Exact dimer ground states of a spin-½ chain with two dimers per cell

Each cell n ∈ ℤ has spins aₙ, bₙ, cₙ and dₙ of length ½ (ħ = 1), in that order. With Tₙ = aₙ + bₙ and Uₙ = cₙ + dₙ,

H = D + λV, D = Σₙ [0.5 Tₙ² + 0.5 Uₙ²], V = Σₙ [bₙ·Tₙ₊₁ + 2 cₙ·Tₙ + bₙ·Uₙ].

Singlets on these dimers have energy 0. Bracket the range −λ₋ ≤ λ ≤ λ₊ in which no state is lower.

Bounds are rounded outwards (lower ones down, upper ones up), but values after ≈ are rounded to the nearest. Percentages come from the printed bounds.

If C is a spin, or a sum of spins, outside a dimer of total spin T, and has length at most ℓ, then −r T²/2 ≤ C·T ≤ ℓ T²/2, with r = 1 for ℓ = ½ and ℓ + 1 otherwise, the triplet being the worst case. H ≥ 0 as long as each dimer's term in D pays for its terms in λV.

For λ > 0, the terms of V, grouped by dimer, obey (bₙ₋₁ + cₙ)·Tₙ + cₙ·Tₙ ≥ −(2 + 1) Tₙ²/2 and bₙ·Uₙ ≥ −Uₙ²/2, so λ₊ ≥ 1/3. H is also the sum of the translates of

0.3 T₁² + 0.2 T₂² + 0.5 U₁² + λ[b₁·T₂ + 1.95 c₁·T₁ + 0.05 c₂·T₂ + b₁·U₁],

which on a₁…c₂ first turns negative at |λ| = 0.4802 for total spin ½, 0.4893 for 3/2 and 0.6973 for 5/2 (and no sooner for any other), so λ₊ ≥ 0.48.

Any state with ⟨λV⟩ < 0 wins once |λ| > ⟨D⟩/|⟨V⟩|. Trial states that gained little or nothing are left out. As a product state that repeats every two cells, couple b₁ with c₁ to a singlet, so that ⟨b₁·c₁⟩ = −3/4; likewise b₂ with a₃; couple a₂ + d₂ (spin 1) with c₂ to total spin ½, pointing up, so that, for example, ⟨a₂·c₂⟩ = −1/2, ⟨aᶻ₂⟩ = 1/3 and ⟨cᶻ₂⟩ = −1/6; point d₁ up. Per cell this has ⟨D⟩ = 5/4 and ⟨V⟩ = −2, so λ₊ ≤ 5/8 ≈ 0.6250. The best state of a finite run, with singlets elsewhere, gives λ₊ ≤ 0.5435 on a₁…d₂ (total spin 1) and 0.5257 on a₁…d₃ (1). Matrix-product states of bond dimension χ give λ₊ ≤ 1.0026/1.9575 ≤ 0.5122 (χ = 8) and 0.9152/1.7949 ≤ 0.5099 (χ = 16). The shares printed above for a₁…c₂ are rounded, so its optimized bound below is higher. Sharing each term among its copies in a cluster, equally or optimally, gives these lower bounds on λ₊:

best cluster tried of each length | equal shares | optimized | short of 0.5099 by | time
a₁…b₂ | 0.434 | 0.4819 | 5.5% | 0.02 s
a₁…c₂ | 0.361 | 0.482 | 5.5% | 0.02 s
a₁…d₂ | 0.447 | 0.484 | 5.1% | 0.03 s
b₁…b₃ | 0.295 | 0.4899 | 3.9% | 0.07 s
a₁…b₃ | 0.416 | 0.496 | 2.7% | 0.2 s
a₁…c₃ | 0.387 | 0.497 | 2.5% | 0.6 s
a₁…d₃ | 0.467 | 0.497 | 2.5% | 4 s

So 0.497 ≤ λ₊ ≤ 0.5099. The lower bound comes from the row a₁…c₃, and the upper from the state with χ = 16, by separate certificates that are not printed.

For λ < 0, the terms of −V, grouped by dimer, obey −(bₙ₋₁ + cₙ)·Tₙ − cₙ·Tₙ ≥ −(1 + 1/2) Tₙ²/2 and −bₙ·Uₙ ≥ −(1/2) Uₙ²/2, so λ₋ ≥ 2/3. H is also the sum of the translates of

0.3 T₁² + 0.2 T₂² + 0.5 U₁² + λ[b₁·T₂ + 2 c₁·T₁ + b₁·U₁],

which on a₁…b₂ first turns negative at |λ| = 0.8707 for total spin 1, 0.845999 for 2 and 1.0000 for 3 (and no sooner for any other), so λ₋ ≥ 0.845.

As a product state that repeats every cell, couple a₁ + c₁ (spin 1) with d₁ to total spin ½, pointing up, so that, for example, ⟨a₁·d₁⟩ = −1/2, ⟨aᶻ₁⟩ = 1/3 and ⟨dᶻ₁⟩ = −1/6; point b₁ up. Per cell this has ⟨D⟩ = 7/6 and ⟨V⟩ = 4/3, so λ₋ ≤ 7/8 ≈ 0.8750. Matrix-product states give λ₋ ≤ 1.2100/1.4128 ≤ 0.8565 (χ = 4) and 1.1819/1.3835 ≤ 0.8543 (χ = 8). The shares printed above for a₁…b₂ are rounded, so its optimized bound below is higher. Clusters give these lower bounds on λ₋:

best cluster tried of each length | equal shares | optimized | short of 0.8543 by | time
a₁…b₂ | 0.767 | 0.8470 | 0.85% | 0.02 s
b₁…d₂ | 0.774 | 0.8527 | 0.19% | 0.03 s
a₁…d₂ | 0.737 | 0.8527 | 0.19% | 0.05 s
a₁…a₃ | 0.737 | 0.8527 | 0.19% | 0.08 s
d₁…a₄ | 0.737 | 0.8527 | 0.19% | 0.2 s
b₁…d₃ | 0.802 | 0.8534 | 0.11% | 0.6 s
b₁…a₄ | 0.802 | 0.8534 | 0.11% | 3 s

So 0.8534 ≤ λ₋ ≤ 0.8543. The lower bound comes from the row b₁…d₃, and the upper from the state with χ = 8, by separate certificates that are not printed.